The occupation of 3b₁ in F₂AlH from energy bounds alone

F₂AlH is planar (yz), with Al–H in that order along the twofold axis z. It has Al–F = 1.66 Å, Al–H = 1.56 Å and ∠FAlH = 121°. Ĥ is the Coulomb Hamiltonian of 10 electrons (22 more are frozen) in 9 orbitals: 7a₁² 2b₁² 1a₂² 5b₂² 8a₁² of Hartree–Fock (RHF) in cc-pVDZ, and the 4 virtual combinations closest to the STO-3G space. Its rounded integrals define a finite-basis problem, not the continuum one. Energies are in mEh, with totals counted from E(RHF) = −441.521 Eh. The Fock levels are 7a₁ −646 (91% on F), 2b₁ −638 (93% on F), 1a₂ −624 (100% on F), 5b₂ −618 (100% on F), 8a₁ −506 (59% on H), 3b₁ 201 (92% on Al), 9a₁ 274 (66% on Al), 6b₂ 484 (83% on Al) and 10a₁ 542 (71% on Al). Percentages are uncertified weights of orbitals on sets of like atoms and, below, of vectors in excitations i → a of the RHF determinant (only the largest are listed).

ψ is the lowest of 1380 ¹A₁ states (in C₂v), and A is the occupation of 3b₁, the number of electrons in that orbital. Operators are projected on these states. Enclose ⟨A⟩ in ψ from the concavity of the lowest energy of Ĥ + λA, using a sharp floor under the second level and these trial states, found anew at each λ in fixed orbitals: configuration interaction truncated by excitation rank. Bounds are rounded outwards. Widths are taken from the printed bounds; other table entries, intermediate steps and diagnostics use unrounded values.

As exceptions, the worked example's bounds on ⟨A⟩, its δ, each λ* and ratios quoted in the text come from the printed numbers. The Ritz bound U is rounded up, and Temple's L down.

The RHF value is 0. A's spectrum lies between A₋ = 0 and A₊ = 2. With ψ as a trial state, the lowest ¹A₁ level of Ĥ + λA obeys E₀(λ) ≤ E₀(0) + λ⟨A⟩. So ⟨A⟩ is enclosed by a Ritz bound U ≥ E₀(0) and Temple's L = E − σ²/(β − E) ≤ E₀(±λ), where E and σ are a trial state's mean energy and spread. β is the second level (at λ = 0, 62% 8a₁ → 9a₁) rounded down, and is proved by an untimed Cholesky factorization after lifting the lowest state. λ is in mEh.

CISDT (280 functions) has U = −17.121. At λ = 500, L = −15.8975 − 13.706²/(502 + 15.8975) ≈ −16.261, so ⟨A⟩ ≥ (−16.261 + 17.121)/500 ≈ 0.0017. At λ = −200, L = −18.1790 − 16.750²/(318 + 18.1790) ≈ −19.014, so ⟨A⟩ ≤ (−17.121 + 19.014)/200 ≈ 0.0095.
λ | E | σ | β | L | ⟨A⟩
−1000 | −1042.089 | 57.3 | −948 | −1077.026 | ≤ 1.0600
−500 | −46.528 | 57.4 | −31 | −259.022 | ≤ 0.4839
−200 | −18.179 | 16.7 | 318 | −19.014 | ≤ 0.0095
−100 | −17.566 | 15.8 | 418 | −18.142 | ≤ 0.0103
−50 | −17.328 | 15.5 | 465 | −17.826 | ≤ 0.0141
0 | −17.121 | 15.2 | 492 | −17.576 | –
100 | −16.776 | 14.8 | 498 | −17.200 | ≥ −0.0008
200 | −16.497 | 14.4 | 500 | −16.900 | ≥ 0.0011
500 | −15.897 | 13.7 | 502 | −16.261 | ≥ 0.0017
1000 | −15.296 | 13.1 | 504 | −15.625 | ≥ 0.0014
2000 | −14.669 | 12.5 | 506 | −14.968 | ≥ 0.0010

Summed over excited states, the uncertified curvature −E₀″(0) is χ = 2×0.0166²/510 (62% 8a₁ → 9a₁) + 2×0.0199²/538 (51% 7a₁ → 9a₁) + 2×0.0194²/554 (41% 2b₁ → 3b₁) + 2×0.0227²/1183 (46% 8a₁² → 3b₁²) + … ≈ 1.01×10⁻⁵. If the uncertainty δ = U − L(0) = 0.455 and χ stayed constant, ±λ would give a width of 2δ/λ + χλ, which is least, 0.0061, at λ* = √(0.910/(1.01×10⁻⁵)) ≈ 300. Of the actual 0.0078, rounding aside, about 55% comes from the errors of L, 38% from curvature and the rest from the error of U. Upper bounds E cannot replace L: doing so at λ = ±10 would claim [0.003827, 0.003924], and miss the true 0.003962.

For each trial space, trying round λ in a range set by λ*, the excitation gap and A's spread, and with the width in units of 0.00396, the distance from RHF's 0 to the uncertified true 0.00396:
trial | dimension | ms each | δ | λ* | best λ tried | lower | upper | width
RHF | 1 | <0.1 | 46 | 3000 | 5000, −200 | A₋ | 0.36 | 91
CISD | 68 | 0.6 | 1.8 | 600 | 2000, −200 | 0.000 | 0.022 | 5.6
CISDT | 280 | 4 | 0.46 | 300 | 500, −200 | 0.0017 | 0.0095 | 2.0
CISDTQ | 723 | 43 | 0.016 | 56 | ±50 | 0.0034 | 0.0046 | 0.30
CISDTQ5 | 1125 | 160 | 0.00042 | 9.1 | ±10 | 0.00387 | 0.00406 | 0.048

From CISDT to CISDTQ5, δ shrinks 1100-fold and the width 41-fold. The largest changes of occupation from RHF are 2b₁ −0.002, 8a₁ −0.021, 3b₁ +0.004, 9a₁ +0.013 and 10a₁ +0.009 (uncertified).

Varying Al–F, with new orbitals but λ kept near its best value above, CISDTQ5 gives:
Al–F | RHF value | β − U | δ | λ | lower | upper
1.40 Å | 0 | 587 | 0.0011 | ±10 | 0.00537 | 0.00572
1.66 Å | 0 | 509 | 0.00042 | ±10 | 0.00387 | 0.00406
1.90 Å | 0 | 395 | 0.00020 | ±5 | 0.00334 | 0.00348

So ⟨A⟩ falls at each step from 1.40 Å to 1.90 Å.